Boundary terms in a cluster bound for the Hubbard model with exchange on a chain with triangles and four sites per cell at n = 1

Spin-½ electrons move on an infinite one-dimensional lattice with sites A, B, C and D in each cell. Each cell's bonds, with the far end's cell offset in brackets, are of five types:
  α: A–B, B–D
  β: A–C, C–D
  γ: A–D
  δ: B–C
  ζ: A–C(1), D–C(1)
Coordination numbers are 4 for A and D, 3 for B, and 5 for C.

  H = Σ_bonds [−t T_ij + J S_i·S_j] + Σ_sites U d_i,

with T_ij = Σ_σ (c†_iσ c_jσ + h.c.), n_i = n_i↑ + n_i↓, d_i = n_i↑ n_i↓ and S_i the spin at i. Here t = 1, J = 0.4 and U = 3. There is n = 1 electron per site, and e is the ground-state energy per site.

Take the clusters I = A0 B0 C0 D0 and II = A0 B0 D0 C1, with sites numbered 1 to 4 in that order. Sites are named by position, so B1 is site B of cell 1. Which equalities between the means of equivalent operators raise their lower bound on e most, starting from equal weights?

Bounds are rounded outwards (lower ones down, upper ones up). Gaps and percentages come from the printed numbers.

Averaging a ground state over the lattice's symmetries keeps its energy and gives equivalent terms equal means. The equivalent sites are A ~ D. So if a cluster operator h has the same total coefficient, for each type of term, as one cell of H − μ Σ n_i, then 4e − 4μ = ⟨h⟩, which is at least the lowest level λ of h over all sectors of particle number and Sᶻ. Each bound has its own best μ, and a cluster's means refer to a mixture of the lowest states of h with the right density. Cluster I has the bonds α 12 24, β 13 34, γ 14, δ 23. Cluster II has the bonds α 12 23, γ 13, ζ 14 34. Equal weights on all their symmetric copies give
  h on I = −0.5(T_12 + T_14 + T_24) − (T_13 + T_23 + T_34) + 1.5(d_1 + d_2 + d_3 + d_4) + 0.2(S_1·S_2 + S_1·S_4 + S_2·S_4) + 0.4(S_1·S_3 + S_2·S_3 + S_3·S_4) − μ[0.5(n_1 + n_2 + n_3 + n_4)],
  h on II = −0.5(T_12 + T_13 + T_23) − (T_14 + T_34) + 1.5(d_1 + d_2 + d_3 + d_4) + 0.2(S_1·S_2 + S_1·S_3 + S_2·S_3) + 0.4(S_1·S_4 + S_3·S_4) − μ[0.5(n_1 + n_2 + n_3 + n_4)],
and, adding the two λ, e ≥ −1.3827 at μ ≈ 1.76. The largest sector has 36 states. Some of the means that should agree are (uncertified)
  d_2 in I 0.125, d_2 in II 0.036;
  T_12 in I 0.119, T_12 in II 0.556;
  S_1·S_2 in I 0.162, S_1·S_2 in II −0.408;
  T_14 in I 0.119, T_13 in II 0.091;
  n_2 in I 1.059, n_2 in II 0.981;
  n_3 in I 0.822, n_4 in II 0.927.

Upper bounds come from trial states. Uncorrelated sites, filled at random so as to minimize just the on-site terms, have energy 0. A Hartree–Fock state (local spins up to 0.35, a net spin of 0.05 per site) gives e ≤ −0.8242. Matrix-product states of bond dimension 16, 40 and 100 give e ≤ −0.9281, −0.9345 and −0.9349. A gap is the distance from a lower bound to −0.9349, relative to the energy 0.9349 gained over the uncorrelated sites.

If operators F and G are equivalent in the lattice, a multiple of F − G may be added to h, and the best one forces ⟨F⟩ = ⟨G⟩. Below, operators are averaged over the permutations generated by (1 4) in I, and by (1 3) in II. We write X_ij = Σ_σ (c†_iσ c_jσ + h.c.) n_i,−σ, Y_ij = Σ_σ (c†_iσ c_jσ + h.c.)(n_i,−σ − n_j,−σ)², S_ij = ½ c†_i σ c_j + h.c. (σ being the Pauli matrices) and R_kij = c†_k↑ c†_k↓ (c_i↓ c_j↑ + c_j↓ c_i↑) + h.c. For the five types of operator whose means disagree most, among simple ones on up to three orbitals, imposing just the most violated relation gives
  n_1 S_2·S_4 in I − n_1 S_2·S_3 in II, with mean 0.612: e ≥ −1.3628;
  Y_12 in II − Y_12 in I, with mean 0.609: e ≥ −1.3614;
  S_1·S_2 in I − S_1·S_2 in II, with mean 0.570: e ≥ −1.3620;
  n_1 T_23 in II − n_1 T_24 in I, with mean 0.496: e ≥ −1.3665;
  S_2·S_13 in II − S_2·S_14 in I, with mean 0.475: e ≥ −1.3695.
Each step below makes such trials and keeps the best, reoptimizing all coefficients. An arrow is a translation, and ~ another symmetry.
step | F | G | their sites | ⟨F⟩, ⟨G⟩ before | both after | lower bound | its rise as a share of the starting gap
1 | Y_12 in II | Y_12 in I | A0 B0 → A0 B0 | 0.609, 0.000 | 0.526 | −1.3614 | 4.8%
2 | X_21 in I | X_21 in II | B0 A0 → B0 A0 | 0.389, 0.219 | 0.246 | −1.3531 | 1.9%
3 | n_1 S_2·S_4 in I | n_1 S_2·S_3 in II | A0 B0 D0 → A0 B0 D0 | −0.266, −0.453 | −0.410 | −1.3441 | 2.0%
4 | X_12 in II | X_12 in I | A0 B0 → A0 B0 | 0.186, 0.128 | 0.178 | −1.3415 | 0.6%
5 | n_2 S_1·S_3 in II | n_2 S_1·S_4 in I | B0 A0 D0 → B0 A0 D0 | 0.146, 0.092 | 0.145 | −1.3412 | 0.1%
6 | R_124 in I | R_123 in II | A0 B0 D0 → A0 B0 D0 | 0.065, 0.057 | 0.060 | −1.3411 | 0.02%

At step 2 the largest mismatch, 0.236 between X_12 in II and X_12 in I, would have gained 0.0046, against 0.0083 for the one kept. Steps 1, 2, 3, 4, 5 and 6 bring in operators that h did not contain. Rounded to three decimals, the final certificate, at μ = 1.978, adds to h
  −0.049(Y_12 in II − Y_12 in I) + 0.093(X_21 in I − X_21 in II) + 0.6(n_1 S_2·S_4 in I − n_1 S_2·S_3 in II) + 0.413(X_12 in II − X_12 in I) + 0.019(n_2 S_1·S_3 in II − n_2 S_1·S_4 in I) + 0.101(R_124 in I − R_123 in II).
With 0, 1, 2, … electrons the lowest levels are about 0.00, −3.29, −6.47, −6.84, −6.914, −6.25, −5.11, −3.66, −1.91 on I; 0.00, −2.84, −5.47, −6.350, −6.362, −6.04, −5.25, −3.69, −1.91 on II. The proved minima give e ≥ [−6.9141 − 6.3622 + 1.978 × 4]/4 ≥ −1.3411.

Optimizing the weights of H's terms imposes 10 relations and gives −1.3411. Whole families, with P_ij = c†_i↑ c†_i↓ c_j↓ c_j↑ + h.c., add to that:
family | more relations | lower bound | share of that gap closed
+ the families on up to two orbitals together | 14 | −1.3409 | 0.05%
+ the families on up to three orbitals together | 27 | −1.3409 | 0.05%
The families X_ij, n_i d_j, n_k T_ij, S_k·S_ij, R_kij, n_k n_i n_j, n_k S_i·S_j, d_i d_j, d_k S_i·S_j, P_ij, d_k T_ij, Y_ij and n_i n_j, with 27 relations in all, gain next to nothing alone and have no row. The last row took <0.1 s from a warm start, and the six chosen relations reach 99.5% of its gain over their starting point.

The gap 0.4060 of the best bound splits among the terms of H by the difference of their uncertified means:
term | coefficient per site | mean in the bound | in the best trial state | part of the gap
d_i on A and D | 1.5 | 0.123 | 0.132 | 0.014
d_i on C | 0.75 | 0.133 | 0.120 | −0.010
T_ij on α bonds | −0.5 | 0.504 | 0.746 | −0.121
S_i·S_j on α bonds | 0.2 | −0.406 | −0.351 | 0.011
T_ij on β bonds | −0.5 | 1.215 | 0.447 | 0.384
S_i·S_j on β bonds | 0.2 | −0.313 | −0.035 | 0.056
T_ij on γ bonds | −0.25 | 0.024 | 0.112 | −0.022
T_ij on δ bonds | −0.25 | 0.074 | 0.490 | −0.104
S_i·S_j on δ bonds | 0.1 | 0.125 | −0.033 | −0.016
T_ij on ζ bonds | −0.5 | 1.215 | 0.805 | 0.205
Three smaller terms, not listed, make up 0.009.

Result: −1.3409 ≤ e ≤ −0.9349, a gap of 43%. The lower bound comes from adding the families on up to two orbitals together, by a separate certificate that is not shown. The best mean-field energy found, −0.8242, is too high by 0.1107 to 0.5167.